Quantum bond vibrations in a C₂₁H₁₅⁺ skeleton with one four-membered ring, one five-membered ring and two six-membered rings

In a Su–Schrieffer–Heeger model without Coulomb terms, 20 π electrons in all, each of spin ½, move on 21 carbon atoms, bonded along 1–2–3–4–5–6–7–8–9–10–11–12–13–10, 5–21–20–7, 8–19–18–17–16–9, 11–14–15–16. The one-electron matrix h has −t on each of the 24 bonds, and each t is the coordinate of its own untruncated oscillator, with the potential (t − 1)²/κ and the quantum ω. In units of an unstrained bond's hopping, κ = 0.6 and ω = 0.1. Enclose the ground energy E, counted from the free oscillators' zero-point energy.

Bounds are rounded outwards (lower ones down, upper ones up), and both terms of a bond's energy are rounded so as to lower it. The tables' gaps come from the printed numbers.

At t = 1, det(x + h) = x²¹ − 24x¹⁹ + 240x¹⁷ − 2x¹⁶ − 1307x¹⁵ + 34x¹⁴ + 4251x¹³ − 224x¹² − 8516x¹¹ + 740x¹⁰ + 10441x⁹ − 1316x⁸ − 7503x⁷ + 1248x⁶ + 2858x⁵ − 580x⁴ − 456x³ + 104x² + 12x − 2. The occupied Hückel levels are −2.528, −2.247, −1.950, −1.681, −1.459, −1.177, −1.060, −0.835, −0.562, −0.321, which before rounding give −27.639. A Lewis structure that doubles 2–3, 4–5, 6–7, 8–19, 9–16, 10–13, 11–12, 14–15, 17–18, 20–21, at t = 1.6, gives E ≤ −10·2.6 = −26.

At any geometry the electrons' energy is at least −tr|X| − μ, with X = h − μ, and tr|X| ≤ tr(A + XA⁻¹X)/2 for every matrix A > 0. That is quadratic in the t's, so H lies above a set of softened harmonic oscillators. For μ = 0 and a diagonal A, each atom adds −A/2. A bond gains −ct², with c the mean of 1/A on its two atoms, and its ground energy is −c/(1 − κc) + (ω/2)(√(1 − κc) − 1).
A = 2.1, as in McClelland's bound, gives E ≥ −21·1.05 − 24(0.6667 + 0.0078) = −38.238. Better, take A = 1.5 on the one atom with one bond, 2 on the 13 atoms with two bonds and 2.4 on the seven atoms with three bonds:
one bond of type 1–2: c = 7/12, 1 − κc = 13/20, energy −0.8975 − 0.0097
seven bonds of type 2–2: c = 1/2, 1 − κc = 7/10, energy −0.7143 − 0.0082
eleven bonds of type 2–3: c = 11/24, 1 − κc = 29/40, energy −0.6322 − 0.0075
five bonds of type 3–3: c = 5/12, 1 − κc = 3/4, energy −0.5556 − 0.0067
So E ≥ −(1·1.5 + 13·2 + 7·2.4)/2 − 1·0.9072 − 7·0.7225 − 11·0.6397 − 5·0.5623 = −37.9629.

From above, relaxing the bonds to t = 1 + κp, with p the bond order, moves the levels to −3.33, −3.00, −2.60, −2.30, −2.00, −1.60, −1.46, −1.22, −0.83, −0.51, at an elastic cost of 5.045. From the unrounded levels, that determinant gives E ≤ −32.636, and mixing in states with one phonon and one electron–hole pair gives E ≤ −32.718 (60 ms). The unrounded levels' HOMO–LUMO gap goes from 0.208 to 0.334. The tables give upper minus lower bound relative to the upper bound's gain over Hückel, here 5.079. The choice A = |X|, with μ at the Fermi level, makes the inequality exact at one geometry. At the relaxed one its diagonal is 1.39, 1.91, 1.74, 1.78, 2.04, 1.64, 2.01, 2.06, 2.08, 1.88, 1.91, 1.56, 1.57, 1.84, 1.70, 2.12, 1.73, 1.85, 1.76, 1.72, 1.71. The first two rows are worked above, and the last bound is a separate certificate with a full matrix A.
A | E ≥ | gap
a number | −38.238 | 109%
by number of bonds | −37.9629 | 103%
|X| with every t ≈ 1.34 | no bound: the oscillators are unstable | undefined
|X| at the relaxed geometry | no bound: the oscillators are unstable | undefined
optimized (0.1 s) | −33.135 | 8.2%

The optimized A leaves frequencies of 0.15 to 0.87 times ω. Against the determinant it loses 0.499, 20% of that in the potential's minimum and 80% in zero-point energy, while the phonon admixture gains 0.082. Uncertified:
bonds | Hückel p | relaxed t | mean t in the lower bound
1–2 | 0.86 | 1.54 | 1.52
2–3 | 0.49 | 1.25 | 1.27
3–4 | 0.77 | 1.49 | 1.45
4–5 | 0.47 | 1.26 | 1.30
5–6 | 0.62 | 1.40 | 1.35
5–21 | 0.51 | 1.28 | 1.26
6–7 | 0.59 | 1.34 | 1.37
7–8 | 0.47 | 1.31 | 1.28
7–20 | 0.52 | 1.29 | 1.27
8–9 | 0.50 | 1.29 | 1.29
8–19 | 0.58 | 1.33 | 1.36
9–10 | 0.58 | 1.38 | 1.36
9–16 | 0.48 | 1.28 | 1.29
10–11 | 0.37 | 1.21 | 1.25
10–13 | 0.46 | 1.24 | 1.22
11–12 | 0.45 | 1.25 | 1.21
11–14 | 0.62 | 1.38 | 1.37
12–13 | 0.61 | 1.42 | 1.43
14–15 | 0.68 | 1.41 | 1.41
15–16 | 0.52 | 1.31 | 1.31
16–17 | 0.60 | 1.38 | 1.35
17–18 | 0.64 | 1.36 | 1.39
18–19 | 0.68 | 1.42 | 1.39
20–21 | 0.74 | 1.47 | 1.47

one change | range of relaxed t | E ≥, relaxed A | E ≥, optimized A | E ≤ | gap
ω = 0.03 | as above | unstable | −32.839 | −32.663 | 3.5%
ω = 0.3 | as above | unstable | −33.854 | −32.848 | 19%
ω = 0.5 | as above | unstable | −34.483 | −32.952 | 29%
ω = 1 | as above | unstable | −35.876 | −33.154 | 49%
κ = 0.1 | 1.04 to 1.09 | −28.568 | −28.563 | −28.483 | 9.5%
κ = 0.2 | 1.07 to 1.18 | −29.498 | −29.479 | −29.328 | 8.9%
κ = 0.3 | 1.11 to 1.27 | unstable | −30.392 | −30.174 | 8.6%
κ = 1.2 | 1.18 to 2.12 | unstable | −38.719 | −37.947 | 7.5%
κ = 1.5 | 1.18 to 2.43 | unstable | −41.562 | −40.636 | 7.1%